A Jastrow factor for the transverse-field Ising model on a ring of eight sites

Each site has a spin ½ with Pauli matrices X, Y, Z, and a string is a product of these. Enclose the lowest eigenvalue E₀ of
  H = −Z₁Z₂ − Z₁Z₈ − Z₂Z₃ − Z₃Z₄ − Z₄Z₅ − Z₅Z₆ − Z₆Z₇ − Z₇Z₈ − 2X₁ − 2X₂ − 2X₃ − 2X₄ − 2X₅ − 2X₆ − 2X₇ − 2X₈

Bounds are rounded outwards (lower ones down, upper ones up). Percentages come from the rounded numbers as printed.

Call a bond broken if its ZZ term is positive, and let ψ be the product of a factor x for each broken bond. No off-diagonal element of H is positive, so the least value of Hψ/ψ is a lower bound (Barta). Flipping a spin multiplies ψ by x for each of its bonds that breaks, and by 1/x for each that heals. Divide the size of each ZZ coupling into shares for its first and second site. Then Hψ/ψ is a sum over sites of a field term, the coefficient of X times those factors, and a bond term, the shares of the broken bonds minus those of the others. Each site can be minimized separately. Take
bond | x | shares of its two sites
1–2 | 4/5 | 1/2, 1/2
1–8 | 4/5 | 1/2, 1/2
2–3 | 4/5 | 1/2, 1/2
3–4 | 4/5 | 1/2, 1/2
4–5 | 4/5 | 1/2, 1/2
5–6 | 4/5 | 1/2, 1/2
6–7 | 4/5 | 1/2, 1/2
7–8 | 4/5 | 1/2, 1/2
Each line names a site's bonds, and gives its field term plus its bond term for every pattern, in binary order with 1 for broken (00, 01, 10, 11 for two bonds):
  sites 1 (1–2, 1–8), 2 (1–2, 2–3), 3 (2–3, 3–4), 4 (3–4, 4–5), 5 (4–5, 5–6), 6 (5–6, 6–7), 7 (6–7, 7–8) and 8 (1–8, 7–8), x = (4/5, 4/5), shares (1/2, 1/2): −32/25 − 1, −2, −2, −25/8 + 1; least −57/25
So E₀ ≥ −57/25 − 57/25 − 57/25 − 57/25 − 57/25 − 57/25 − 57/25 − 57/25 = −18.24.

For an upper bound, take these blocks side by side (unnormalized, with Z = 1 on ↑):
  5|↑↑↑⟩ + 4|↑↑↓⟩ + 4|↑↓↑⟩ + 3|↑↓↓⟩ + 3|↓↑↑⟩ + 4|↓↑↓⟩ + 4|↓↓↑⟩ + 5|↓↓↓⟩ on sites 1, 2 and 8, with ⟨X₁⟩ = 31/33, ⟨X₂⟩ = ⟨X₈⟩ = 32/33, ⟨Z₂⟩ = ⟨Z₈⟩ = 0, ⟨Z₁Z₂⟩ = ⟨Z₁Z₈⟩ = 8/33
  5|↑↑↑⟩ + 4|↑↑↓⟩ + 3|↑↓↑⟩ + 4|↑↓↓⟩ + 4|↓↑↑⟩ + 3|↓↑↓⟩ + 4|↓↓↑⟩ + 5|↓↓↓⟩ on sites 3, 4 and 5, with ⟨X₃⟩ = ⟨X₅⟩ = 32/33, ⟨Z₃⟩ = ⟨Z₅⟩ = 0, ⟨X₄⟩ = 31/33, ⟨Z₃Z₄⟩ = ⟨Z₄Z₅⟩ = 8/33
  4|↑↑⟩ + 3|↑↓⟩ + 3|↓↑⟩ + 4|↓↓⟩ on sites 6 and 7, with ⟨X₆⟩ = ⟨X₇⟩ = 24/25, ⟨Z₆⟩ = ⟨Z₇⟩ = 0, ⟨Z₆Z₇⟩ = 7/25
A term's mean is the product of its parts' means in the blocks. This gives ⟨H⟩ = −8/33 − 8/33 − 8/33 − 8/33 − 7/25 − 2·(31/33) − 2·(32/33) − 2·(32/33) − 2·(31/33) − 2·(32/33) − 2·(24/25) − 2·(24/25) − 2·(32/33) ≤ −16.6048.

Hence −18.24 ≤ E₀ ≤ −16.6048, a gap of 9.8% of the trial energy's depth below the spectrum's mean (at 0). Numerically (uncertified) E₀ ≈ −17.0182, so the lower bound has 75% of the slack.